The total spin of the ground state of a Heisenberg magnet on a graph of eight sites and eight bonds

Site i has spin sᵢ and spin vector Sᵢ (ħ = 1). How large can the total spin of a ground state be, and how much does a larger spin cost?
  H = 3S₁·S₂ + 3S₁·S₃ + 2S₂·S₄ + 2S₃·S₅ + 2S₄·S₆ + S₄·S₇ + S₅·S₇ + 2S₅·S₈, with all spins 1/2

Bounds are rounded outwards (lower ones down, upper ones up). Percentages come from the rounded numbers as printed.

First take 2a + 3b + 3c − 2d, where a = (1,2)(3,5)(4,6)(7,8), b = (1,3)(2,7)(4,6)(5,8), c = (1,2)(3,7)(4,6)(5,8), d = (1,3)(2,4)(5,8)(6,7) are products of singlets (↑↓ − ↓↑)/√2. Between two of them, Sᵢ·Sⱼ is −3/4 or 3/4 times the overlap if their bonds link i to j in an odd or even number of steps, and otherwise 0. So
  ⟨a|H|a⟩ = (3/4)(−3 − 2 − 2) = −21/4
  ⟨a|b⟩ = 1/4, ⟨a|H|b⟩ = (3/16)(−3 − 3 − 2 − 2 + 1 − 2) = −33/16
  ⟨a|c⟩ = 1/2, ⟨a|H|c⟩ = (3/8)(−3 − 2 − 2 + 1 − 2) = −3
  ⟨a|d⟩ = −1/8, ⟨a|H|d⟩ = (−3/32)(−3 − 3 − 2 − 2 − 2 + 1 + 1 − 2) = 9/8
  ⟨b|H|b⟩ = (3/4)(−3 − 2 − 2) = −21/4
  ⟨b|c⟩ = 1/2, ⟨b|H|c⟩ = (3/8)(−3 − 3 − 2 − 2) = −15/4
  ⟨b|d⟩ = −1/2, ⟨b|H|d⟩ = (−3/8)(−3 − 2 − 2 + 1 − 2) = 3
  ⟨c|H|c⟩ = (3/4)(−3 − 2 − 2) = −21/4
  ⟨c|d⟩ = −1/4, ⟨c|H|d⟩ = (−3/16)(−3 − 3 − 2 − 2 + 1 − 2) = 33/16
  ⟨d|H|d⟩ = (3/4)(−3 − 2 − 2) = −21/4
and ⟨H⟩ = [4·(−21/4) + 12·(−33/16) + 12·(−3) − 8·(9/8) + 9·(−21/4) + 18·(−15/4) − 12·3 + 9·(−21/4) − 12·(33/16) + 4·(−21/4)]/[4 + 12·(1/4) + 12·(1/2) − 8·(−1/8) + 9 + 18·(1/2) − 12·(−1/2) + 9 − 12·(−1/4) + 4] = −223/36 ≤ −6.1944.

If the spins of two groups of sites add up to p ≥ q, the scalar product of their spin vectors is at least −q(p + 1). Two groups of sites whose spins add up to p and q have, at total spin S, a scalar product of at least [S(S+1) − p(p+1) − q(q+1)]/2. When a block's field μ equals one of its allowed values of S, S(S+1)/2 − μS is least there. A multiplet of spin 2 or more has a member with Σᵢ Sᵢᶻ ≥ 2. On it, write H as the sum of the left sides in
  (3/2)[S₁·S₂ − (S₁ + S₂)ᶻ] ≥ (3/2)[(2 − 2·(3/4))/2 − 1] = −9/8
  (3/2)[S₁·S₃ − (S₁ + S₃)ᶻ] ≥ −9/8
  (1/2)S₁·(S₂ + S₃) ≥ −(1/2)·(1/2)·2 = −1/2
  S₂·(S₁ + S₄) ≥ −(1/2)·2 = −1
  S₃·(S₁ + S₅) ≥ −1
  S₄·(S₂ + S₆) − (3/2)(S₂ + S₄ + S₆)ᶻ ≥ (15/4 − 3/4 − 2)/2 − 9/4 = −7/4
  S₄·(S₆ + S₇) − (3/2)(S₄ + S₆ + S₇)ᶻ ≥ −7/4
  S₅·(S₃ + S₈) − (3/2)(S₃ + S₅ + S₈)ᶻ ≥ −7/4
  S₅·(S₇ + S₈) − (3/2)(S₅ + S₇ + S₈)ᶻ ≥ −7/4
  3Σᵢ Sᵢᶻ ≥ 6
The shared terms add up: 3/2 + 1/2 + 1 = 3 for S₁·S₂, S₁·S₃; −3/2 − 3/2 + 3 = 0 for S₁ᶻ; −3/2 − 1·(3/2) + 3 = 0 for S₂ᶻ, S₃ᶻ; 1 + 1 = 2 for S₂·S₄, S₃·S₅, S₄·S₆, S₅·S₈; −1·(3/2) − 1·(3/2) + 3 = 0 for S₄ᶻ, S₆ᶻ, S₇ᶻ, S₅ᶻ, S₈ᶻ. So its energy is at least −23/4 = −5.75.

Every ground state therefore has spin at most 1, and reaching spin 2 costs at least −23/4 + 223/36 = 4/9 ≥ 0.4444. Numerically (uncertified) the two energies are −6.943 and −4.550, so that is 19% of the true cost.